15 to 68 fermions held together by anharmonic springs

N identical fermions move in the three-dimensional continuum at zero total momentum, with H = Σpᵢ²/2m + Σv(rᵢⱼ) over all pairs and v(r) = r² + r⁴. Units are ħ = m = 1. They have four spin states. Bound the bottom E of the spectrum when these hold 4 + 4 + 4 + 3, 9 + 9 + 9 + 8 or 17 + 17 + 17 + 17 particles.

Bounds are rounded outwards (lower ones down, upper ones up), with each boson energy in the summary rounded up. Gaps come from the printed numbers.

Pairs. At zero total momentum H is the sum over pairs of ap² + v with a = 2/N (Hall–Post), so an even pair is above that operator's lowest even level, and an odd pair above its lowest odd one. Even pairs outnumber odd ones by at most Σ(column − row) over the Young diagram whose columns are the spin populations.
Stars. H is also half the sum, over each choice of a central particle, of the others moving independently around it in ap² + v with a = 1/(N − 1) (Lévy-Leblond). They must fill its levels by Pauli's rule. Let Fₙ be the sum of the lowest n states; labels such as 1p count the levels within a partial wave. A spin state with n particles then contributes [(N − n)Fₙ + nFₙ₋₁]/2.
Upper bounds come from determinants of oscillator orbitals, the lowest being exp(−r²/2s), filled in the order x, y, z, xx, xy, xz, yy, …. With Q quanta, their internal kinetic energy is (Q + (3/2)(N − 1))/2s, and their potential energy is a sum of Talmi integrals Iₖ, the means of v in the densities r²ᵏ exp(−r²/2s). As v is convex in r², any tangent α + λr² lies below it, and that solvable problem bounds E from the same side (envelope theory).

N = 4 + 4 + 4 + 3. At a = 2/15 the even and odd levels are at least 1.403 and 2.478. The diagram gives 0, so on average at least 52.5 of the 105 pairs are odd, and E ≥ 52.5 × 1.403 + 52.5 × 2.478 ≥ 203.7. At a = 1/14 the lowest states are at or above 0.981 (1s) and 1.720 (1p ×3), so E ≥ 16.5 F₄ + 12 F₃ + 1.5 F₂ = 16.5 × 6.141 + 12 × 4.421 + 1.5 × 2.701 ≥ 158.4. The determinant has Q = 11 and ⟨H⟩ = 16/s + (165/4)I₀ + 45I₁ + (75/4)I₂. At s = 0.113, I₀, I₁, … ≈ 0.530535, 1.01191, 1.59545, so ⟨H⟩ ≈ 141.59 + 97.34 and E ≤ 239.0. The tangent at r = 0.756 has α ≈ −0.3267 and λ ≈ 2.143, so E ≥ 105α + 32√(30λ) ≥ 222.2.

N = 9 + 9 + 9 + 8. At a = 2/35 the even and odd levels are at least 0.864 and 1.512. The diagram gives −85, so at least 340 of the 595 pairs are odd, and E ≥ 255 × 0.864 + 340 × 1.512 ≥ 734.4. At a = 1/34 the lowest states are at or above 0.596 (1s), 1.035 (1p ×3) and 1.501 (1d ×5), so E ≥ 39 F₉ + 27 F₈ + 4 F₇ = 39 × 11.206 + 27 × 9.705 + 4 × 8.204 ≥ 731.8. The determinant has Q = 50 and ⟨H⟩ = 50.5/s + (1179/8)I₀ + (1917/8)I₁ + (377/8)I₂ + (819/8)I₃ + (117/2)I₄. At s = 0.0772, I₀, I₁, … ≈ 0.32100, 0.59459, 0.91587, 1.2848, 1.7015, so ⟨H⟩ ≈ 654.15 + 464.02 and E ≤ 1118.2. The tangent at r = 0.708 has α ≈ −0.251266 and λ ≈ 2.00253, so E ≥ 595α + 101√(70λ) ≥ 1046.3.

N = 17 + 17 + 17 + 17. At a = 1/34 the even and odd levels are at least 0.596 and 1.035. The diagram gives −442, so at least 1360 of the 2278 pairs are odd, and E ≥ 918 × 0.596 + 1360 × 1.035 ≥ 1954. At a = 1/67 the lowest states are at or above 0.410 (1s), 0.708 (1p ×3), 1.021 (1d ×5), 1.047 (2s) and 1.349 (1f ×7), so E ≥ 102 F₁₇ + 34 F₁₆ = 102 × 18.129 + 34 × 16.780 ≥ 2419. The determinant has Q = 144 and ⟨H⟩ = 122.25/s + ⟨V⟩. At s = 0.057, ⟨H⟩ ≈ 2145 + 1548 and E ≤ 3693. The tangent at r = 0.674 has α ≈ −0.2064 and λ ≈ 1.909, so E ≥ 2278α + 244.5√(136λ) ≥ 3469.

Summary. The first bound puts every pair in the even level. The gap is between the best lower bound and the upper one, relative to the trial state's kinetic energy.
N | no Pauli rule | parity | stars | envelope | upper bound | gap
4 + 4 + 4 + 3 | 147.3 | 203.7 | 158.4 | 222.2 | 239.0 | 12% (envelope)
9 + 9 + 9 + 8 | 514.0 | 734.4 | 731.8 | 1046.3 | 1118.2 | 11% (envelope)
17 + 17 + 17 + 17 | 1357 | 1954 | 2419 | 3469 | 3693 | 10% (envelope)
Subtracting the energy of a Gaussian state of as many bosons proves that antisymmetry costs at least 222.2 − 148.0 = 74.2 for N = 15, 1046.3 − 516.0 = 530.3 for N = 35 and 3469 − 1362 = 2107 for N = 68.